Stretching zero-point energy of FAlCl⁺

Consider the 2 bonds of FAlCl⁺, leaving out all other motion: 1 is Al–F (1.597 Å, a = 1.84 Å⁻¹); 2 is Al–Cl (1.997 Å, a = 1.51 Å⁻¹). With Δrᵢ a bond's extension and aᵢ its Morse parameter, let xᵢ = aᵢΔrᵢ ∈ ℝ, pᵢ = −i∂/∂xᵢ and yᵢ = 1 − exp(−xᵢ). Wilson's kinetic matrix and B3LYP/def2-TZVPP force constants, rounded and without couplings under 0.4%, give symmetric matrices g and f. In cm⁻¹, H = p·gp + y·fy, with

p·gp = 5.12p₁² + 2.52p₂² − 3.5p₁p₂,
y·fy = 45700y₁² + 41300y₂² + 860y₁y₂.

Bound its lowest eigenvalue E. All claims are about this model, not about experiment.

Bounds, including any figure marked "at least" or "at most", are rounded outwards (lower ones down, upper ones up); within lower bounds, ε and d·η/2 are rounded up, and the bonds' energies down, while the full N is shrunk slightly. The percentages below come from the printed numbers.

Uncoupled, each bond would be a Morse oscillator with energy √(gᵢᵢfᵢᵢ) − gᵢᵢ/4, in all 482.439 + 321.978 = 804.417. Since |2gᵢⱼpᵢpⱼ| ≤ ε(gᵢᵢpᵢ² + gⱼⱼpⱼ²) for ε = |gᵢⱼ|/√(gᵢᵢgⱼⱼ), and likewise for f, paying for the cross terms leaves the shares (0.512, 0.512) of the gᵢᵢ and (0.99, 0.99) of the fᵢᵢ. So E ≥ 343.73 + 229.35 = 573.08, and with one quantum in bond 2 the next level is at least 1029.87.

Completing a square with any vector field F(x) gives p·gp ≥ div F − F·g⁻¹F. Take F = N(y − η) for a matrix N with diagonal d, so that div F = Σdᵢ(1 − yᵢ), and put η = f⁻¹d/2. What remains is a quadratic form, and

E ≥ tr N − d·η/2 whenever f − Nᵀg⁻¹N ⪰ 0.

For N = diag(368, 215.9) that matrix has the pivots 11000, 10.5, and E ≥ 583.9 − 1.02. The choice N = √(gf) makes the matrix vanish. Its trace is half the sum of the harmonic frequencies 527.4, 1033.5, which before their rounding is at least 780.448. It has d = (473.45, 307.00) and η = (0.00515, 0.00366), whose unrounded values give d·η/2 ≤ 1.781. A rounded version that passes the test exactly is N = [473.44, −89.78; −101.08, 306.99], which gives 778.649.

From above, take the product of exp(−bᵢ(1 − mᵢ)xᵢ + bᵢyᵢ), with b = (94.48, 128) and means ⟨y⟩ = m = (0.00526, 0.00385). Its energy is 401.26 (kinetic) + 401.29 (variances) + 1.89 (m·fm). Ritz's method multiplies it by polynomials in y. Each distance below is to the best opposite bound, 778.7080 or 778.7112, relative to the anharmonic correction 1.781.

method | bound | distance | time
N diagonal | ≥ 582.88 | 11000% | 20 ms
N full (4 entries) | ≥ 778.667 | 2.5% | 2 ms
degree 0 (1 function) | ≤ 804.5 | 1450% | 10 ms
degree 2 (6 functions) | ≤ 779.8 | 61% | 10 ms
degree 4 (15 functions) | ≤ 778.762 | 3.0% | 10 ms
degree 6 (28 functions) | ≤ 778.7138 | 0.33% | 10 ms
degree 8 (45 functions) | ≤ 778.7112 | 0.18% | 20 ms

Temple's inequality, with the variance 0.7651 at degree 8 and the next level's bound 1029.87, gives E ≥ 778.7080. That beats the full N. So 778.7080 ≤ E ≤ 778.7112 for FAlCl⁺, and the uncoupled value is too high by at least 25.

Relative to the diagonal, bonds 1 and 2 are coupled by −0.487 in g and 0.010 in f, and their y's have correlation −0.259 in the Ritz state. Ignoring it costs at most 200 from below (N diagonal) and at most 26 from above (a product).

Gaps and ratios use the printed bounds unless stated. Intermediate decimals and uncertified values are each rounded from full precision. The final lower bound is from Temple's inequality. The rounded N that is printed proves less.